NH⁷⁺ at a bond length of 1.5, lowest π state: bounding the mean inverse distance from the nucleus of charge 7 from both sides by a moment bootstrap

An electron moves around two fixed nuclei on the z axis: A, of charge 7, at z = −0.75, and B, of charge 1, at z = 0.75. Its distances are a from A and b from B. E is the lowest level with angular momentum 1 about the z axis. In atomic units, without the constant Coulomb energy between A and B,
  H = −∇²/2 + V, with V = −7/a − 1/b.
Take it as known from a trial state that E ≤ −6.76012. The trial state's other means are not bounds, however. The task is to bound the mean inverse distance from the nucleus of charge 7 in the exact state, without a basis set.

The configurations are |a − b| ≤ 1.5 ≤ a + b. Let c = (a² + b² − 2.25)/(2ab), the cosine of the angle between the directions to A and B. The lowest state is unique and has no nodes beyond those that its symmetry forces, so it is χ times a function of a and b, where χ = x + iy. As ∇²χ = 0, ∇²(χf) = χΔf, where Δf = ∇²f + 2∇χ·∇f/χ. Then
  |∇a|² = 1, |∇b|² = 1, ∇a·∇b = c, Δa = 4/a, Δb = 4/b.
The quantity to bound is the mean of O = 1/a. In the trial state, which comes from a large variational calculation, this mean is about 1.758 (computed).

Let ψ be the lowest state, ⟨X⟩ the mean of X with weight |ψ|², and g = ∇ ln(ψ/χ). For any function f, ⟨f(H − E)⟩ = 0, which after integrating by parts reads
  ⟨f|g|²/2 + f(V − E) − Δf/4⟩ = 0.
For any vector field Y, integrating by parts gives
  ⟨Y·g + div Y/2⟩ = 0,
where div includes the weight |χ|², so that div(h∇v) = ∇h·∇v + hΔv. Here Y and ∇f must stay bounded near the charges, have no jumps, and grow at most like a power, so that no boundary term is left. The bootstrap keeps a few of these identities, forgets that they come from a wave function, and allows any probability distribution of the configuration and of g that satisfies them. The bound is the most extreme mean of any allowed distribution. An identity that this distribution already satisfies can't improve it alone. One that it violates may not either, if other distributions tie with it. To prove a bound, add the identities with multipliers, so that f and Y become sums. Completing the square in g gives
  ⟨f(V − E) − Δf/4 + div Y/2 − |Y|²/(2f)⟩ ≤ 0, provided that f ≥ 0.
As f ≥ 0, this stays true with E raised to −6.76012. Call the function in these brackets U. Then if O + U ≥ C everywhere, ⟨O⟩ ≥ C, and if O − U ≤ C everywhere, ⟨O⟩ ≤ C. “Proved” means that this was verified rigorously for all configurations by Bernstein subdivision. Proved bounds are rounded outwards. Limits are for ε → 0⁺, and a vanishing probability can still add to a mean that is large there. The distributions are rounded, so they meet even the kept identities only to within about 3% of their terms.

Each round scans a list of 27 simple identities (28 for the upper bound) for single additions, taking each f with its matching Y. It also looks for groups, by adding all the identities up to some degree and, if they gain, dropping the least useful in turn. It sets aside additions that gain too little, are numerically doubtful, or would bring more than 6 new identities or 14 in all. Of the rest it keeps the one with the largest estimate of ln(old gap/new gap)/(n + 1), even if another has a better bound. Here n is the number of identities added, and the gap is to the trial state's mean of O. Any other additions shown are picked afterwards, and only if their bounds are worse and don't nearly tie. The tests on the distributions also come afterwards, and play no part in the choice.

First the lower bound. Start with (1), (2) and (3):
  (1) f = 1: ⟨|g|²⟩/2 − 7⟨1/a⟩ − ⟨1/b⟩ − E = 0.
  (2) Y = ∇a: ⟨∇a·g⟩ + 2⟨1/a⟩ = 0.
  (3) Y = ∇b: ⟨∇b·g⟩ + 2⟨1/b⟩ = 0.
With f = 0.314 and Y = 0.6∇a + 0.16∇b, ⟨O⟩ ≥ 1.2 is proved.
The allowed distribution with the smallest ⟨O⟩ is about this one (computed), which no wave function has:
  probability 1 at a = 1, b = 2.5 (on the axis, on the side of A), with g = −1.91∇a − 0.51∇b
  probability 0.81ε at a = 1.5 + ε, b = ε (at B), with g = −1.91∇a − 0.51∇b
  probability 0.21ε at a = ε, b = 1.5 + ε (at A), with g = −1.91∇a − 0.51∇b

Round 1. Some of the candidate identities, tested on this distribution with E = −6.76012:
  (4) f = ab: ⟨ab|g|²⟩/2 − ⟨a/b⟩ − ⟨b/a⟩ − ⟨a⟩ − 7⟨b⟩ − ⟨c⟩/2 − E⟨ab⟩ = 0.
    Here the left side is 7.3 − 1.6 − 2.8 − 1.0 − 17.5 − 0.5 + 16.9 ≈ 0.8.
  (5) Y = ab∇a: ⟨ab∇a·g⟩ + 5⟨b⟩/2 + ⟨ac⟩/2 = 0.
    Here the left side is −6.05 + 6.25 + 0.50 ≈ 0.70.
  (6) Y = ab∇b: ⟨ab∇b·g⟩ + 5⟨a⟩/2 + ⟨bc⟩/2 = 0.
    Here the left side is −6.05 + 2.50 + 1.25 ≈ −2.30.
  (7) f = b: ⟨b|g|²⟩/2 − ⟨1/b⟩ − 1 − 7⟨b/a⟩ − E⟨b⟩ = 0.
    Here the left side is 7.3 − 1.2 − 1.0 − 19.7 + 16.9 ≈ 2.3.
  (8) Y = b∇a: ⟨b∇a·g⟩ + 2⟨b/a⟩ + ⟨c⟩/2 = 0.
    Here the left side is −6.05 + 5.63 + 0.50 ≈ 0.08.
  (9) Y = b∇b: ⟨b∇b·g⟩ + 5/2 = 0.
    Here the left side is −6.05 + 2.50 ≈ −3.55.
  (10) f = a: ⟨a|g|²⟩/2 − ⟨1/a⟩ − 7 − ⟨a/b⟩ − E⟨a⟩ = 0.
    Here the left side is 2.93 − 1.21 − 7.00 − 1.62 + 6.76 ≈ −0.14.
Adding identities to those kept so far would give (computed):
  (4), (5) and (6): no gain (meaning under about 1% of what is left to gain)
  (7), (8), (9) and (10): ⟨O⟩ ≥ 1.64
Keep (7), (8), (9) and (10). Leaving one of them out would give, for example (computed):
  (7), (8) and (9) alone: ⟨O⟩ ≥ 1.49
  (7), (8) and (10) alone: ⟨O⟩ ≥ 1.47
With f = 0.476 + 0.017a + 0.781b and Y = (0.78 + 3b)∇a + (0.71 − 0.07b)∇b, ⟨O⟩ ≥ 1.64 is proved.
The allowed distribution with the smallest ⟨O⟩ is about this one (computed), which no wave function has:
  probability 0.683 at a = 0.67, b = 1.65 (on the side of A), with g = −3.23∇a − 0.33∇b
  probability 0.2 at a = 0.63, b = 1.62 (on the side of A), with g = −3.22∇a − 0.34∇b
  probability 0.047 at a = 1.97, b = 0.47 (on the axis, on the side of B), with g = −2.5∇a − 0.772∇b
  probability 0.047 at a = 0.17, b = 1.33 (between A and B, on the side of A), with g = −3.14∇a − 0.41∇b
  probability 0.017 at a = 1.25, b = 0.25 (between A and B, on the side of B), with g = −2.21∇a − ∇b
  probability 0.006 at a = 7.5, b = 9 (on the axis, on the side of A), with g = −3.64∇a − 0.01∇b

Round 2. Some of the candidate identities, tested on this distribution with E = −6.76012:
  (11) Y = a∇b: ⟨a∇b·g⟩ + 2⟨a/b⟩ + ⟨c⟩/2 = 0.
    Here the left side is −1.38 + 1.30 + 0.17 ≈ 0.09.
  (4) as above.
    Here the left side is 8.4 − 0.6 − 2.6 − 0.8 − 11.2 − 0.2 + 9.6 ≈ 2.6.
  (5) as above.
    Here the left side is −4.88 + 3.98 + 0.17 ≈ −0.73.
  (12) f = a²: ⟨a²|g|²⟩/2 − 5/2 − ⟨a²/b⟩ − 7⟨a⟩ − E⟨a²⟩ = 0.
    Here the left side is 5.45 − 2.50 − 0.77 − 5.25 + 6.31 ≈ 3.24.
  (13) Y = a²∇a: ⟨a²∇a·g⟩ + 3⟨a⟩ = 0.
    Here the left side is −3.16 + 2.25 ≈ −0.91.
  (14) Y = a∇a: ⟨a∇a·g⟩ + 5/2 = 0.
    Here the left side is −2.48 + 2.50 ≈ 0.02.
Adding identities to those kept so far would give (computed):
  (4), (5), (11), (12) and (13): ⟨O⟩ ≥ 1.741
  (11): no gain
  (14): no gain
Keep (4), (5), (11), (12) and (13). Leaving one of them out would give, for example (computed):
  (4), (5), (11) and (13) alone: ⟨O⟩ ≥ 1.734
  (4), (5), (11) and (12) alone: ⟨O⟩ ≥ 1.730
With f = 1.2116 + 0.128a − 0.392b − 0.215a² + 0.66ab and Y = (4.2 − 1.3b − 0.9a² + 2.5ab)∇a + (−0.253 + 0.74a − 0.033b)∇b, ⟨O⟩ ≥ 1.7401 is proved.
The allowed distribution with the smallest ⟨O⟩ is left out, because once rounded it would make an addition that gains look useless.

Round 3. Some of the candidate identities:
  (15) Y = a²∇b: ⟨a²∇b·g⟩ + 2⟨a²/b⟩ + ⟨ac⟩ = 0.
Adding identities to those kept so far would give (computed):
  (6): ⟨O⟩ ≥ 1.7436
  (15): ⟨O⟩ ≥ 1.7423
  (14): ⟨O⟩ ≥ 1.7415
Keep (6). With f = 1.1677 + 0.139a − 0.427b − 0.204a² + 0.66ab and Y = (3.87 − 1.3b − 0.8a² + 2.5ab)∇a + (−0.238 + 0.7a − 0.01b − 0.06ab)∇b, ⟨O⟩ ≥ 1.7428 is proved.
The allowed distribution with the smallest ⟨O⟩ is about this one (computed), which no wave function has:
  probability 0.439 at a = 1.05, b = 1.86 (on the side of A), with g = −3.44∇a − 0.23∇b
  probability 0.4 at a = 0.44, b = 1.54 (on the side of A), with g = −3.48∇a − 0.014∇b
  probability 0.069 at a = 0.47, b = 1.03 (between A and B, on the side of A), with g = −3.34∇a − 0.048∇b
  probability 0.067 at a = 0.27, b = 1.77 (on the axis, on the side of A), with g = −3.61∇a + 0.13∇b
  probability 0.025 at a = 1.35, b = 0.45 (on the side of B), with g = −2.81∇a − 0.56∇b

Round 4. Some of the candidate identities, tested on this distribution with E = −6.76012:
  (16) f = b³: ⟨b³|g|²⟩/2 − 9⟨b⟩/2 − 7⟨b³/a⟩ − ⟨b²⟩ − E⟨b³⟩ = 0.
    Here the left side is 29.6 − 7.4 − 52.8 − 2.8 + 32.0 ≈ −1.4.
  (17) Y = b³∇a: ⟨b³∇a·g⟩ + 2⟨b³/a⟩ + 3⟨b²c⟩/2 = 0.
    Here the left side is −16.7 + 15.1 + 1.9 ≈ 0.3.
  (18) Y = b³∇b: ⟨b³∇b·g⟩ + 7⟨b²⟩/2 = 0.
    Here the left side is −8.65 + 9.64 ≈ 0.99.
  (19) Y = b²∇b: ⟨b²∇b·g⟩ + 3⟨b⟩ = 0.
    Here the left side is −4.71 + 4.90 ≈ 0.19.
  (20) Y = b²∇a: ⟨b²∇a·g⟩ + 2⟨b²/a⟩ + ⟨bc⟩ = 0.
    Here the left side is −9.72 + 9.08 + 0.67 ≈ 0.03.
  (14) as above.
    Here the left side is −2.52 + 2.50 ≈ −0.02.
Adding identities to those kept so far would give (computed):
  (16), (17) and (18): ⟨O⟩ ≥ 1.7451
  (19): ⟨O⟩ ≥ 1.7458
  (20): ⟨O⟩ ≥ 1.7451
  (14): ⟨O⟩ ≥ 1.7461
Keep (14). With f = 0.5394 + 0.417a − 0.329b − 0.184a² + 0.4914ab and Y = (1.746 + a − b − 0.7a² + 1.9ab)∇a + (−0.1965 + 0.54a + 0.003b − 0.07ab)∇b, ⟨O⟩ ≥ 1.7454 is proved.

Now the upper bound. Start with (1), (2) and (3).
With f = 0.314 and Y = 1.6∇a + 0.16∇b, ⟨O⟩ ≤ 2.81 is proved.
The allowed distribution with the largest ⟨O⟩ is about this one (computed), which no wave function has:
  probability 1 at a = 1, b = 2.5 (on the axis, on the side of A), with g = −5.1∇a − 0.51∇b
  probability 2.4ε at a = 1.5 + ε, b = ε (at B), with g = −5.1∇a − 0.51∇b
  probability 1.8ε at a = ε, b = 1.5 + ε (at A), with g = −5.1∇a − 0.51∇b

Round 1. Some of the candidate identities, tested on this distribution with E = −6.76012:
  (7) as above.
    Here the left side is 39.3 − 2.8 − 1.0 − 36.4 + 16.9 ≈ 16.0.
  (8) as above.
    Here the left side is −14.0 + 10.4 + 0.5 ≈ −3.1.
  (14) as above.
    Here the left side is −5.61 + 2.50 ≈ −3.11.
  (4) as above.
    Here the left side is 39.3 − 4.0 − 5.2 − 1.0 − 17.5 − 0.5 + 16.9 ≈ 28.0.
  (5) as above.
    Here the left side is −14.0 + 6.3 + 0.5 ≈ −7.2.
  (6) as above.
    Here the left side is −14.0 + 2.5 + 1.3 ≈ −10.2.
  (9) as above.
    Here the left side is −14.0 + 2.5 ≈ −11.5.
  (10) as above.
    Here the left side is 15.7 − 2.8 − 7.0 − 4.0 + 6.8 ≈ 8.7.
  (11) as above.
    Here the left side is −5.61 + 8.00 + 0.50 ≈ 2.89.
  (12) as above.
    Here the left side is 15.7 − 2.5 − 5.8 − 7.0 + 6.8 ≈ 7.2.
  (13) as above.
    Here the left side is −5.61 + 3.00 ≈ −2.61.
  (15) as above.
    Here the left side is −5.6 + 11.6 + 1.0 ≈ 7.0.
Adding identities to those kept so far would give (computed):
  (4), (5) and (6): no gain
  (7), (8) and (9): ⟨O⟩ ≤ 2.14
  (10), (11) and (14): ⟨O⟩ ≤ 2.13
  (7), (8), (10) and (14): ⟨O⟩ ≤ 1.85
  (12), (13) and (15): ⟨O⟩ ≤ 1.99
Keep (7), (8), (10) and (14). Leaving one of them out would give, for example (computed):
  (7), (8) and (14) alone: ⟨O⟩ ≤ 1.96
  (7), (8) and (10) alone: ⟨O⟩ ≤ 1.97
With f = 0.89 − 0.543a + 0.571b and Y = (3.23 − 2a + 2.1b)∇a + 0.38∇b, ⟨O⟩ ≤ 1.851 is proved.
The allowed distribution with the largest ⟨O⟩ is about this one (computed), which no wave function has:
  probability 0.424 at a = 0.51, b = 1.72 (on the side of A), with g = −3.65∇a − 0.24∇b
  probability 0.34 at a = 0.48, b = 1.88 (on the side of A), with g = −3.65∇a − 0.22∇b
  probability 0.23 at a = 0.78, b = 0.78 (in the midplane), with g = −3.63∇a − 0.42∇b
  probability 0.006 at a = 2.2, b = 0.7 (on the axis, on the side of B), with g = −3.15∇a − 4∇b
  probability 0.1ε at a = 1/ε, b = 1/ε + 1.5 (far away, on the axis, on the side of A), with g = −3.57∇a

Round 2. Some of the candidate identities, tested on this distribution with E = −6.76012:
  (4) as above.
    Here the left side tends to +∞.
  (5) as above.
    Here the left side tends to −∞.
  (6) as above.
    Here the left side tends to −∞.
  (9) as above.
    Here the left side is −3.65 + 2.50 ≈ −1.15.
  (11) as above.
    Here the left side is −0.997 + 0.923 + 0.165 ≈ 0.091.
Adding identities to those kept so far would give (computed):
  (4), (5) and (6): ⟨O⟩ ≤ 1.803
  (9): ⟨O⟩ ≤ 1.837
  (11): ⟨O⟩ ≤ 1.847
Keep (4), (5) and (6). Leaving one of them out would give, for example (computed):
  (4) and (5) alone: ⟨O⟩ ≤ 1.826
  (4) and (6) alone: ⟨O⟩ ≤ 1.807
With f = 1.3888 − 0.788a + 0.632b + 0.02ab and Y = (4.55 − 2.8a + 2.5b + 0.06ab)∇a + (0.504 − 0.05ab)∇b, ⟨O⟩ ≤ 1.805 is proved.
The allowed distribution with the largest ⟨O⟩ is about this one (computed), which no wave function has:
  probability 0.643 at a = 0.58, b = 1.55 (on the side of A), with g = −3.55∇a − 0.24∇b
  probability 0.28 at a = 0.92, b = 2.03 (on the side of A), with g = −3.61∇a − 0.21∇b
  probability 0.064 at a = 1.05, b = 0.45 (between A and B, on the side of B), with g = −3.23∇a − 0.56∇b
  probability 0.013 at a = 0.04, b = 1.54 (on the axis, on the side of A), with g = −3.56∇a − 0.21∇b

Round 3. Some of the candidate identities, tested on this distribution with E = −6.76012:
  (11) as above.
    Here the left side is −1.00 + 1.03 + 0.16 ≈ 0.19.
  (15) as above.
    Here the left side is −0.745 + 0.826 + 0.222 ≈ 0.303.
Adding identities to those kept so far would give (computed):
  (11): ⟨O⟩ ≤ 1.776
  (15): ⟨O⟩ ≤ 1.797
Keep (11). With f = 3.1026 − 1.39a + 0.029b + 0.277ab and Y = (10.28 − 5a + 0.5b + ab)∇a + (0.224 + 0.35a − 0.15ab)∇b, ⟨O⟩ ≤ 1.777 is proved.
The allowed distribution with the largest ⟨O⟩ is about this one (computed), which no wave function has:
  probability 0.495 at a = 0.47, b = 1.49 (on the side of A), with g = −3.49∇a − 0.11∇b
  probability 0.43 at a = 0.96, b = 1.85 (on the side of A), with g = −3.54∇a − 0.13∇b
  probability 0.041 at a = 0.18, b = 1.68 (on the axis, on the side of A), with g = −3.53∇a − 0.081∇b
  probability 0.019 at a = 0.55, b = 0.95 (between A and B, on the side of A), with g = −3.4∇a − 0.13∇b
  probability 0.009 at a = 1.3, b = 0.2 (between A and B, on the side of B), with g = −3.01∇a − 0.47∇b
  probability 0.006 at a = 3.1, b = 1.6 (on the axis, on the side of B), with g = −2.52∇a − 2.64∇b

Round 4. Some of the candidate identities, tested on this distribution with E = −6.76012:
  (21) f = a³: ⟨a³|g|²⟩/2 − 9⟨a⟩/2 − ⟨a³/b⟩ − 7⟨a²⟩ − E⟨a³⟩ = 0.
    Here the left side is 5.27 − 3.12 − 0.45 − 4.10 + 4.28 ≈ 1.88.
  (22) Y = a³∇a: ⟨a³∇a·g⟩ + 7⟨a²⟩/2 = 0.
    Here the left side is −2.54 + 2.05 ≈ −0.49.
  (23) Y = a³∇b: ⟨a³∇b·g⟩ + 2⟨a³/b⟩ + 3⟨a²c⟩/2 = 0.
    Here the left side is −1.74 + 0.91 + 0.43 ≈ −0.40.
  (24) f = b²: ⟨b²|g|²⟩/2 − 5/2 − 7⟨b²/a⟩ − ⟨b⟩ − E⟨b²⟩ = 0.
    Here the left side is 17.4 − 2.5 − 31.9 − 1.6 + 18.4 ≈ −0.2.
  (20) as above.
    Here the left side is −9.73 + 9.10 + 0.63 ≈ 0.00.
  (15) as above.
    Here the left side is −1.19 + 0.81 + 0.28 ≈ −0.10.
  (9) as above.
    Here the left side is −2.43 + 2.50 ≈ 0.07.
  (19) as above.
    Here the left side is −4.35 + 4.89 ≈ 0.54.
Adding identities to those kept so far would give (computed):
  (21), (22) and (23): ⟨O⟩ ≤ 1.7711
  (15): ⟨O⟩ ≤ 1.7741
  (9): ⟨O⟩ ≤ 1.7759
  (19), (20) and (24): ⟨O⟩ ≤ 1.7685
Keep (19), (20) and (24). Leaving one of them out would give, for example (computed):
  (20) and (24) alone: ⟨O⟩ ≤ 1.7696
  (19) and (24) alone: ⟨O⟩ ≤ 1.7687
With f = 3.13946 − 1.3177a − 0.09b + 0.24ab − 0.003b² and Y = (10.639 − 4.73a − 0.17b + 0.86ab + 0.06b²)∇a + (0.1217 + 0.4a − 0.2ab + 0.013b²)∇b, ⟨O⟩ ≤ 1.7688 is proved.

Together, 1.7454 ≤ ⟨O⟩ ≤ 1.7688.